Certified bond orders and spin correlations of a C₁₀H₁₀ non-Kekulé diradical with one square in the Pariser–Parr–Pople model

The molecule is C₁₀H₁₀, with the SMILES [CH2]C(=C)C=CC1=CC([CH2])=C1. Its 10 carbons, numbered in that order, have one π orbital each, and the 10 bonds are 1–2–3, 4–5–6–7–8–9, 2–4, 6–10 and 8–10. The Hamiltonian is H = −t Σ hᵢⱼ + U Σ nᵢ↑nᵢ↓ + Σ Vᵢⱼ(nᵢ − 1)(nⱼ − 1), where hᵢⱼ = Σσ (c†ᵢσ cⱼσ + h.c.) hops along a bond. Here t = 2.4 eV and U = 8 eV. The geometry is idealized as flat, with bonds of 1.4 Å, regular rings, radial bonds from the rings and 120° angles in the chains; 1–2–4–5, 2–4–5–6 and 4–5–6–10 are trans. The last sum has each pair of atoms once. At r Å apart, Vᵢⱼ is the screened form U/(2√(1 + 0.6117r²)) rounded to 0.01 eV, which at the shortest distances gives 2.70 eV at 1.40 Å, 2.17 eV at 1.98 Å and 1.87 eV at 2.42 Å.

Consider the lowest state of this finite lattice model with 10 π electrons and total spin S = Sᶻ = 0, or the equal mixture if there are several. We bound its expectation values of 12 local operators X, such as h₈₉, n₁↑n₁↓ and S₈·S₉. A bond's order is ⟨hᵢⱼ⟩/2.

Bounds are rounded outwards (lower ones down, upper ones up, after a tiny safety margin that can shift even round values). Ratios and percentages come from the printed numbers.

The Hückel levels are ±5.475, ±4.404, ±2.679, ±1.027 and 0 (twice) eV, so 10 free electrons leave an open shell, with two in the two orbitals at 0 eV. A Lanczos vector of spin 0 over 63,504 determinants shows that the lowest singlet has ⟨H⟩ ≤ −17.3204 eV, against −15.9722 eV for the best determinant found, a correlation energy of 1.3482 eV. So that singlet's ⟨X⟩ lies between the least and greatest values over all moments that obey its ceiling on ⟨H⟩, make ⟨A†B⟩ a positive semidefinite matrix, and have ⟨A†Z⟩ = 0 for Z = Σnᵢ − 10 and the total Sᶻ and S⁺. They are also invariant under spin rotations and particle–hole conjugation. A and B run over 1, cᵢσ, nᵢ, nᵢ↑nᵢ↓, cᵢ↑cᵢ↓ and the spins Sᵢ and the families below, together with adjoints, spin-rotated images and i ↔ j.

level | added | moments | ⟨H⟩ ≥ | room under the ceiling | room/correlation energy | seconds for all X
1 | nᵢ↓cᵢ↑ on the 10 atoms | 280 | −19.7849 | 2.4645 | 183% | 1.3
2 | c†ᵢσ cⱼσ′ and cᵢσ cⱼσ′ on the 10 bonds | 585 | −18.9871 | 1.6667 | 124% | 6.3
3 | Sᶻᵢcⱼ↑ + S⁻ᵢcⱼ↓ on the 10 bonds; nᵢcⱼ↑ on the 10 bonds; c†ⱼ↓cᵢ↑cᵢ↓ on the 10 bonds | 1641 | −17.8045 | 0.4841 | 36% | 61
4 | stationarity conditions, ⟨[H, A†B]⟩ = 0, true of any eigenstate, for A and B of the form cᵢ↑ or nᵢ↓cᵢ↑ | 1731 | −17.8045 | 0.4841 | 36% | 77

Each end of each interval on ⟨X⟩ has its own verified certificate.

X | level 1 | level 2 | level 3 | level 4 | trial state
h₁₂ | [−0.34, 1.97] | [−0.09, 1.92] | [0.449, 1.685] | [0.449, 1.685] | 1.158
h₂₃ | [−0.32, 1.98] | [−0.09, 1.92] | [0.449, 1.685] | [0.449, 1.685] | 1.163
h₂₄ | [−0.46, 1.83] | [−0.17, 1.73] | [0.301, 1.396] | [0.301, 1.396] | 0.774
h₄₅ | [−0.22, 2.00] | [0.20, 1.96] | [0.781, 1.793] | [0.781, 1.793] | 1.450
h₇₈ | [−0.69, 1.91] | [−0.26, 1.76] | [0.137, 1.373] | [0.137, 1.373] | 0.716
h₈₉ | [−0.19, 2.00] | [0.11, 1.95] | [0.781, 1.825] | [0.781, 1.825] | 1.474
h₈₉ − h₇₈ | [−1.68, 2.28] | [−1.28, 1.89] | [−0.397, 1.502] | [−0.397, 1.502] | 0.758
n₁↑n₁↓ | [−0.01, 0.45] | [−0.01, 0.35] | [0.016, 0.199] | [0.016, 0.199] | 0.092
n₂↑n₂↓ | [0.02, 0.42] | [0.03, 0.36] | [0.095, 0.266] | [0.095, 0.266] | 0.177
S₁·S₃ | [−0.75, 0.75] | [−0.67, 0.70] | [−0.322, 0.548] | [−0.322, 0.548] | 0.164
S₂·S₄ | [−0.70, 0.70] | [−0.58, 0.26] | [−0.381, 0.062] | [−0.381, 0.062] | −0.112
S₈·S₉ | [−0.74, 0.74] | [−0.68, 0.20] | [−0.569, −0.149] | [−0.569, −0.149] | −0.404

No level proves that bond 8–9 has a higher order than 7–8 or that the spins on atoms 1 and 3 are ferromagnetically correlated, as in the trial state. Subtracting level 4's intervals of h₈₉ and h₇₈ would give [−0.592, 1.688], 1.20 times as wide as bounding the difference itself. Stationarity narrows no interval at these digits.

A worse trial state raises the ceiling. At level 3 the interval for h₇₈ then grows like this:

ceiling raised by | room | interval | width/√room
0 | 0.4841 | [0.137, 1.373] | 1.8
0.5 | 0.9841 | [−0.132, 1.606] | 1.8
1 | 1.4841 | [−0.348, 1.760] | 1.7
7 | 7.4841 | [−1.655, 2.001] | 1.3

From the first row to the third, the width goes as the room to the power 0.48, near the ½ expected if the least energy at fixed ⟨X⟩ is quadratic in ⟨X⟩.